Uncertainty principles compared for a Coulomb-plus-linear potential in three dimensions

(a) A particle in three dimensions has H = −∇² + V with V = r/4 − 16/r (ħ²/2m = 1). E₀ is its lowest energy with angular momentum ℓ = 2. Find which inequalities for the kinetic energy T bound E₀, and how well.
(b) As in (a), with ℓ = 3.

Bounds are rounded outwards (lower ones down, upper ones up). Gaps and percentages come from the rounded numbers as printed.

(a) Writing ψ = r²Yf(r), with Y a spherical harmonic, makes f a radial function in 7 dimensions, with ∇²f = f″ + 6f′/r and weight r⁶.

The radial field r^q has divergence (q + 6)r^(q − 1), so Cauchy–Schwarz gives 4T⟨r^(2q)⟩ ≥ (q + 6)²⟨r^(q − 1)⟩². The power means ⟨r^k⟩^(1/k) grow with k.

Hardy, q = −1. T ≥ (25/4)⟨1/r²⟩, so H ≥ U = r/4 − 16/r + 25/(4r²), and
  r²(U + 121/12) = r³/4 + 121r²/12 − 16r + 25/4 = (r − 2/3)²(r/4 + 55/36) + (80/9)(r − 19/24)² ≥ 0
gives E₀ ≥ −121/12 > −10.08334.

Coulomb, q = 0. With s = 1/⟨1/r⟩, T ≥ 9/s², while ⟨r⟩ ≥ s and ⟨1/r⟩ = 1/s. So ⟨H⟩ ≥ F = s/4 − 16/s + 9/s², and
  s²(F + 55/8) = s³/4 + 55s²/8 − 16s + 9 = (s − 1)²(s/4 + 23/8) + (9/2)(s − 7/6)² ≥ 0
gives E₀ ≥ −55/8 = −6.875.

Heisenberg, q = 1. With s = √⟨r²⟩, T ≥ 49/(4s²). But ⟨r⟩ ≤ s and ⟨1/r⟩ ≥ 1/s point the wrong way for r/4 and −16/r, so the minimum of s/4 − 16/s + 49/(4s²), about −4.848, is not shown to be a bound. Numerically it lies above E₀.

Sharing T. A share α holds off the attraction, as αT − 16⟨1/r⟩ ≥ −64/(9α) by q = 0, and the rest uses q = 1/2, with s = ⟨r⟩ and T ≥ 169/(16s²). The best share is near 0.98. For α = 49/50 the rest is at least F = s/4 + 169/(800s²), and
  s²(F − 11/25) = s³/4 − 11s²/25 + 169/800 = (1/4)s(s − 6/5)² + (4/25)(s − 9/8)² + 7/800 ≥ 0
gives E₀ ≥ −3200/441 + 11/25 > −6.81624.

Upper bound. The mean energy of any trial state is at least E₀. The state f = e^(−ar) has ⟨rⁿ⁺¹⟩/⟨rⁿ⟩ = (n + 7)/(2a), and kinetic energy a². So ⟨H⟩ = a² + 7/(8a) − 16a/3, which has a minimum near a = 2.73, and a = 68/25 gives E₀ ≤ 4624/625 + 175/544 − 1088/75 < −6.78657.

So −6.81624 ≤ E₀ ≤ −6.78657, a gap of 0.40% of the kinetic energy (7.43). Numerically (uncertified) E₀ ≈ −6.787089. On the same scale the lower bounds −10.08334, −6.87500 and −6.81624 miss it by 44%, 1.2% and 0.39%, and the upper by 0.0070%.

(b) Writing ψ = r³Yf(r), with Y a spherical harmonic, makes f a radial function in 9 dimensions, with ∇²f = f″ + 8f′/r and weight r⁸.

The radial field r^q has divergence (q + 8)r^(q − 1), so Cauchy–Schwarz gives 4T⟨r^(2q)⟩ ≥ (q + 8)²⟨r^(q − 1)⟩².

Hardy, q = −1. T ≥ (49/4)⟨1/r²⟩, so H ≥ U = r/4 − 16/r + 49/(4r²), and
  r²(U + 39/8) = r³/4 + 39r²/8 − 16r + 49/4 = (r − 3/2)²(r/4 + 335/64) + (25/64)(r − 11/10)² ≥ 0
gives E₀ ≥ −39/8 = −4.875.

Coulomb, q = 0. With s = 1/⟨1/r⟩, T ≥ 16/s², while ⟨r⟩ ≥ s and ⟨1/r⟩ = 1/s. So ⟨H⟩ ≥ F = s/4 − 16/s + 16/s², and
  s²(F + 88/25) = s³/4 + 88s²/25 − 16s + 16 = (s − 2)²(s/4 + 7/8) + (729/200)(s − 50/27)² ≥ 0
gives E₀ ≥ −88/25 = −3.52.

Heisenberg, q = 1. With s = √⟨r²⟩, T ≥ 81/(4s²). But ⟨r⟩ ≤ s and ⟨1/r⟩ ≥ 1/s point the wrong way for r/4 and −16/r, so the minimum of s/4 − 16/s + 81/(4s²), about −2.554, is not shown to be a bound. Numerically it lies above E₀.

Sharing T. A share α holds off the attraction, as αT − 16⟨1/r⟩ ≥ −4/α by q = 0, and the rest uses q = 1/2, with s = ⟨r⟩ and T ≥ 289/(16s²). The best share is near 0.94. For α = 15/16 the rest is at least F = s/4 + 289/(256s²), and
  s²(F − 3/4) = s³/4 − 3s²/4 + 289/256 = (s − 2)²(s/4 + 1/4) + 33/256 ≥ 0
gives E₀ ≥ −64/15 + 3/4 = −211/60 > −3.5167.

Upper bound. Take f = φ = r^(1/4) e^(−9r/4), so that f′/φ = 1/(4r) − 9/4. Averaging over the normalized φ², ⟨rⁿ⁺¹⟩/⟨rⁿ⟩ = (2n + 19)/9, so ⟨1/r²⟩ = 27/85, ⟨1/r⟩ = 9/17 and ⟨r⟩ = 19/9. Then
  kinetic = ⟨81/16 − 9/(8r) + 1/(16r²)⟩ = 81/16 − 81/136 + 27/1360 = 3051/680
  potential = ⟨r/4 − 16/r⟩ = 19/36 − 144/17 = −4861/612
and E₀ ≤ 3051/680 − 4861/612 = −21151/6120 < −3.4560.

So −3.5167 ≤ E₀ ≤ −3.4560, a gap of 1.3% of the kinetic energy (4.51). Numerically (uncertified) E₀ ≈ −3.45657. On the same scale the lower bounds −4.8750, −3.5200 and −3.5167 miss it by 31%, 1.4% and 1.3%, and the upper by 0.013%.